Lowest level of a tetromino with attractive, free and hard walls

· A B
C D ·

In the union of these 4 unit squares, a particle has the energy ∫|∇ψ|² + ∮αψ², so that ∂ψ/∂n + αψ = 0 on the boundary. Here α = ∞ (hard, ψ = 0) along the right of B and the bottom of B; α = 0 (free, or Neumann) along the left of C, the top of C and the right of D; and α = −1 on every other wall. Bound the lowest eigenvalue λ, in the continuum, and decide its sign. How does λ respond to a change of one wall?

Bounds are rounded outwards (lower ones down, upper ones up). Gaps come from the printed numbers.

Along a straight run of squares, the energy per unit probability is at least the lowest level of an interval with the same length and end coefficients.

direction | runs | length | α at the ends | level ≥
along x | AB | 2 | −1, ∞ | −0.917
along x | CD | 2 | 0, 0 | 0
along y | AD | 2 | −1, −1 | −1.440
along y | B | 1 | −1, ∞ | 0
along y | C | 1 | −1, 0 | −1.440

No square's two runs are cheaper than A's, so slicing gives λ ≥ −2.357.

From above, try a piecewise bilinear ψ with these corner values:

 · 18  6  0
 3  5  0  0
 6  5  5  ·

Summed over A to D, ∫|∇ψ|² = (1024 + 144 + 24 + 100)/6 = 646/3 and ∫ψ² = (2392 + 144 + 822 + 550)/36 = 977/9. The integral of ψ² is 1109/3 where α = −1. So λ ≤ −1389/977 ≤ −1.421.

Hersch's method gives each shared edge its own number p, and adds p∫ψ² over that edge to the energy on one side and −p∫ψ² on the other, which changes nothing in total. Each square then separates into intervals with these Robin coefficients at their ends (α at walls), and λ is at least the lowest square's level. The table gives each interval's two coefficients and its ground state, with rounded constants and coordinates measured within the square, and adds up the exact levels, each rounded down.

square | x ends: ground state | y ends: ground state | level ≥
A | (−1, 1.5): sinh(0.929(1−x) + 0.72) | (0.9, −1): cosh(1.02y + 1.4) | −0.864 − 1.033 = −1.897
B | (−1.5, ∞): sinh(1.29(1−x)) | (∞, −1): y | −1.659
C | (0, −0.4): cosh(0.678x) | (−1, 0): cosh(1.20(1−y)) | −0.460 − 1.440 = −1.900
D | (0.4, 0): cos(0.593(1−x)) | (−1, −0.9): cosh(1.50(1−y) − 0.69) | 0.351 − 2.248 = −1.897

Hence λ ≥ −1.900, set by C. Subdividing tightens this. Each row below uses the optimal p on its grid for the lower bound, and Rayleigh–Ritz with piecewise biquadratic functions for the upper one. The best trial state's kinetic energy is 2.05. Graded parts grow as 1:3:5:… from both ends.

parts per side | numbers p | functions | lower | upper | gap/kinetic energy | time
1 | 3 | 22 | −1.887 | −1.671 | 11% | 7 ms
2 equal | 22 | 76 | −1.827 | −1.700 | 6.2% | 10 ms
4 graded | 108 | 280 | −1.782 | −1.727 | 2.7% | 20 ms
8 graded | 472 | 1072 | −1.760 | −1.737 | 1.1% | 60 ms
16 graded | 1968 | 4192 | −1.7494 | −1.7404 | 0.44% | 0.2 s

The attraction pulls λ below zero, which the bilinear trial state is the first to prove.

With a single wall changed, the same two methods give these enclosures of λ, for seven of the eight walls.

wall | α | lower | upper
right of B | ∞ → 0 | −1.814 | −1.800
bottom of B | ∞ → 0 | −1.894 | −1.892
right of D | 0 → ∞ | −1.564 | −1.560
top of AB | −1 → 0 | −1.244 | −1.233
left of A | −1 → 0 | −1.191 | −1.180
top of C | 0 → ∞ | −1.500 | −1.457
left of C | 0 → ∞ | −1.648 | −1.634